Bosons at fillings 1, 2 and 10 of the n = 1 Landau level, with dipolar repulsion

Spinless bosons on the infinite plane are confined to the n = 1 Landau level, with ν particles per flux quantum. Lengths are in magnetic lengths. Parallel dipoles stand side by side in a frozen Gaussian transverse state with oscillator length 0.6. The net contact term is tuned to zero, and the rest falls as 1/r³. The pair potential is v(r) = (4/√π) ∫₀^∞ s² exp(−s²r²) ds/(1 + 0.72s²)^(3/2). The level's form factor is F = 1 − (1/2)x, with x = k². We bound ε, the least interaction energy per particle less the uniform mean field, in this projected model.

Bounds are rounded outwards: lower ones and their terms down, and upper ones (the trial states' energies) up. Gaps and percentages come from the printed numbers.

The guiding centres Rⱼ have a structure factor s = ⟨|Σⱼ exp(ik·Rⱼ)|²⟩/N ≥ 0, averaged over angles and without the mean density's peak. Write x = k² and [f] = ∫s f exp(−x/2) dx. A particle has on average aₘ = 2ν − 2(−1)ᵐ + [Lₘ] ≥ 0 partners of relative angular momentum m, with Laguerre's Lₘ(x). The statistics make aₘ = 0 for odd m. With U = (1 − (1/2)x)² v̂/(4π), ε = ε₀ + [U]/2, where ε₀ = −½∫U exp(−x/2) dx = −0.2203, rounded down. Since s ≥ 0, any W ≤ U has [W] ≤ [U]. A certificate is a W whose moment the constraints bound from below. Interval arithmetic proves each inequality for all x > 0.

ν = 1.
W = −0.037L₁ + 0.05L₂ + 0.005L₃ = 0.018 − 0.078x + 0.065x²/2 − 0.005x³/6 ≤ U

x | 0.5 | 1 | 2 | 2.8 | 4 | 7 | 10 | 16.1
U | 0.2279 | 0.0841 | 0 | 0.0365 | 0.1921 | 0.8791 | 1.796 | 3.996
W | −0.0130 | −0.0283 | −0.0147 | 0.0361 | 0.1727 | 0.7787 | 1.655 | 3.709

So [W] = 0.164 − 0.036ν + 0.05a₂, and ε ≥ −0.2203 + 0.0640 = −0.1563.

ν = 2.
W = −0.0346L₁ + 0.0432L₂ + 0.0027L₃ = 0.0113 − 0.0599x + 0.0513x²/2 − 0.0027x³/6 ≤ U

x | 0.5 | 1 | 2.5 | 4 | 7 | 10 | 15 | 22.8
U | 0.2279 | 0.0841 | 0.0150 | 0.1921 | 0.8791 | 1.796 | 3.577 | 6.671
W | −0.0123 | −0.0234 | 0.0148 | 0.1533 | 0.6945 | 1.527 | 3.365 | 6.646

So [W] = 0.1502 − 0.0226ν + 0.0432a₂, and ε ≥ −0.2203 + 0.0525 = −0.1678.

ν = 10.
W = −0.007L₁ + 0.0115L₂ − 0.0105L₃ + 0.0013L₅ = −0.0047 + 0.009x − 0.007x²/2 − 0.0025x³/6 + 0.0065x⁴/24 − 0.0013x⁵/120 ≤ U

x | 0.5 | 1 | 2 | 4 | 7 | 10 | 16.7
U | 0.2279 | 0.0841 | 0 | 0.1921 | 0.8791 | 1.796 | 4.228
W | −0.0011 | 0.0006 | −0.00005 | 0.0069 | 0.2121 | 0.9436 | 4.223

So [W] = 0.0554 + 0.0094ν + 0.0115a₂, and ε ≥ −0.2203 + 0.0747 = −0.1456.

From above, a condensate with one vortex in each cell of area 2π has ε = νΣU(G²) exp(−G²/2), over nonzero reciprocal vectors. The triangular lattice's first shells, of six each, have G² = 4π/√3 times 1, 3 and 4, where U = 0.9503, 6.247 and 9.277. The table sums all shells, unrounded, and its rectangular lattice is the best of 93 shapes tried.

State | ν = 1 | ν = 2 | ν = 10
triangular vortex lattice | 0.153 | 0.305 | 1.523
square vortex lattice | 0.140 | 0.279 | 1.391
rectangular vortex lattice, sides 1 : √7 | 0.038 | 0.075 | 0.375

Optimized lower bounds follow, first from the pair constraints up to a given m, and last with one group of them left out.

Constraints | ν = 1 | ν = 2 | ν = 10 | Time
s ≥ 0 alone | −0.221 | −0.221 | −0.221 | –
m ≤ 1 | −0.221 | −0.221 | −0.221 | 0.03 s
m ≤ 3 | −0.154 | −0.168 | −0.202 | 0.05 s
m ≤ 5 | −0.154 | −0.164 | −0.146 | 0.06 s
m ≤ 7 | −0.154 | −0.164 | −0.146 | 0.05 s
m ≤ 11 | −0.153 | −0.161 | −0.136 | 0.06 s
m ≤ 15 | −0.153 | −0.161 | −0.136 | 0.08 s
m ≤ 19 | −0.153 | −0.161 | −0.136 | 0.09 s
m ≤ 19 without the statistics' zeros | −0.221 | −0.221 | −0.221 | –
m ≤ 19 without aₘ ≥ 0 | −0.208 | −0.201 | −0.150 | –

With gaps relative to |ε₀|:
At ν = 1, −0.153 ≤ ε ≤ 0.038 (87%).
At ν = 2, −0.161 ≤ ε ≤ 0.075 (107%).
At ν = 10, −0.136 ≤ ε ≤ 0.375 (232%).

The first amplitudes at the relaxations' optima are uncertified, and 0 means under 0.0005.

m | 0 | 2 | 4 | 6
pseudopotential Vₘ | 0.210 | 0.137 | 0.0296 | 0.0130
ν = 1: aₘ with pair constraints | 2.29 | 0 | 9.99 | 4.76
in the best trial state | 3.26 | 2.02 | 5.52 | 7.21
ν = 2: aₘ with pair constraints | 6.32 | 0 | 15.43 | 12.48
in the best trial state | 6.51 | 4.03 | 11.03 | 14.42
ν = 10: aₘ with pair constraints | 40.10 | 0 | 53.48 | 69.97
in the best trial state | 32.56 | 20.17 | 55.16 | 72.12